Linear HeHHe⁴⁺ along a magnetic field of 1.2e9 T

Nuclei of charges 2, 1 and 2 are fixed on the z axis at −0.1, 0 and 0.1, at distances r₁, r₂ and r₃ from the electron. In atomic units the nonrelativistic electron has H = ½(p + A)² − 2500 − 2/r₁ − 1/r₂ − 2/r₃, with A = 2500(−y, x, 0), so B = 5000, and the lowest Landau level is at 0. In the 3D continuum, enclose E, the lowest level with L_z = −2.

Bounds, including those on constants and percentages, are rounded outwards (lower ones down, upper ones up), as are the least and greatest depths. Gaps and percentages come from the printed numbers.

A share 0.019 of p²/2 holds the united charge's level n = 3 at −(25/18)/0.019, and lowers the Landau level by 7500(1 − √0.981) ≈ 71.6, so E ≥ −145.

The Landau level n costs 5000n. Let Vₙ(z) be the attraction's element between levels 0 and n. A unit charge at the origin has V₀ = 50·[(3 − 4ζ² + 4ζ⁴)g + 6ζ − 4ζ³]/8, with ζ = 50·|z| and g = √π exp(ζ²) erfc ζ. That peaks at (3/8)√(2500π) ≤ 33.3, where (Vₙ/V₀)² = 1/12, 3/128 and 5/512 for n = 1, 2, 3, and falls as 1/|z| − 0.0006/|z|³. On n ≥ 1, a computed matrix norm gives 1/r ≤ 0.53n√B, so the attraction uses at most 5·0.53/√5000 ≤ 0.038 of those levels' cost. Completing the square on them puts E between the lowest levels of the 1D wells V₀ (of all the nuclei) and
  W = V₀ + Y/0.962,  Y = Σ Vₙχₙ over all n ≥ 1.
Freezing z gives χₙ = Vₙ/(5000n), and Schur's test allows the smoothed χₙ = (5000n + ½p_z²)⁻¹Vₙ. The table's Y is summed from unrounded Vₙ.
z | axial attraction | V₀ | V₁ | V₂ | frozen Y | smoothed Y
0 | ∞ | 71.1 | 10.7 | 5.2 | 0.027 | 0.023
0.05 | 73.3 | 62.9 | 4.41 | 0.76 | 0.0039 | 0.0047
0.1 | ∞ | 85.8 | 19.5 | 10 | 0.092 | 0.075
0.1075 | 286 | 82.1 | 17.3 | 8.4 | 0.069 | 0.060
0.115 | 151 | 75.3 | 13.2 | 5.4 | 0.038 | 0.037
0.13 | 83.1 | 61.3 | 6.81 | 1.9 | 0.0097 | 0.011
0.16 | 47.3 | 42.8 | 2.04 | 0.28 | 8.4e-4 | 0.0010
0.25 | 23.0 | 22.6 | 0.223 | 0.0067 | 9.9e-6 | 1.0e-5
0.7 | 7.26 | 7.25 | 0.00554 | 1.1e-5 | 6.1e-9 | 6.2e-9

The nodes of u″ = −q²u, q² = 2(depth + ε), count the levels below ε. Take ε = −56.9 with the frozen W's greatest depth in each step, and ε = −47.5 with V₀'s least. Start from u′(0) = 0, by symmetry, and carry q and u′/u unrounded.
z | greatest | q | final u′/u | least | q | final u′/u
0 to 0.02 | 71.2 | 5.35 | −0.574 | 65.7 | 6.03 | −0.732
0.02 to 0.05 | 65.8 | 4.22 | −1.13 | 62.2 | 5.42 | −1.66
0.05 to 0.07 | 69.8 | 5.08 | −1.69 | 62.8 | 5.53 | −2.35
0.07 to 0.08 | 75.9 | 6.16 | −2.10 | 69.6 | 6.65 | −2.86
0.08 to 0.1 | 86 | 7.63 | −3.42 | 75.8 | 7.52 | −4.25
0.1 to 0.118 | 85.9 | 7.62 | −4.77 | 72.3 | 7.04 | −5.57
0.118 to 0.13 | 72.5 | 5.59 | −5.45 | 61.3 | 5.25 | −6.33
0.13 to 0.15 | 61.4 | 3.00 | −6.33 | 47.6 | 0.447 | −7.25
0.15 to 0.18 | 47.8 | 4.27i | −7.13 | 35.5 | 4.90i | −8.33
0.18 to 0.23 | 35.7 | 6.51i | −7.75 | 25.1 | 6.69i | −10.3
Beyond 0.23 the depths 25.3 and 0 add a node if u′/u < −7.95 and −9.75. With 0 and 1 nodes in z > 0, −56.9 ≤ E ≤ −47.5.

With fine steps, and χ₁ to χ_N smoothed and used in the trial f(z)(|0⟩ + Σχₙ|n⟩):
N | lower | upper | gap/binding | seconds
0 | −52.570 | −52.548 | 0.042% | 0.6
1 | −52.5683 | −52.5629 | 0.010% | 0.6
3 | −52.5682 | −52.5646 | 0.0068% | 0.6
10 | −52.5682 | −52.5648 | 0.0065% | 0.6
40 | −52.5682 | −52.5648 | 0.0065% | 0.6
Relative gaps use the electron's binding energy at the best upper bound, 52.5648, or about 1430 eV. The adiabatic approximation, which keeps V₀ alone, has its level between −52.5505 and −52.5482. So the fine steps account for a gap of at most 0.0044%, and that approximation misses between 0.027% and 0.039% of the binding. The binding energy is overstated 2.8 times by the shared kinetic energy.

The adiabatic state has ⟨V₀⟩ ≈ 61.8 and √⟨z²⟩ ≈ 0.118 (uncertified), and rms distance from the axis √(6/5000) ≈ 0.0346.

At spacing R the nuclei repel with 6/R:
R | E from | to | total from | to
0.025 | −67.719 | −67.712 | 172.281 | 172.288
0.05 | −62.746 | −62.740 | 57.254 | 57.260
0.075 | −57.416 | −57.411 | 22.584 | 22.589
0.1 | −52.569 | −52.564 | 7.431 | 7.436
0.15 | −44.810 | −44.807 | −4.810 | −4.807
0.2 | −39.188 | −39.185 | −9.188 | −9.185
0.4 | −27.937 | −27.935 | −12.937 | −12.935
These points don't bracket a minimum. A lone He⁺ with L_z = −2 has its lowest level between −20.632 and −20.630, below every total here.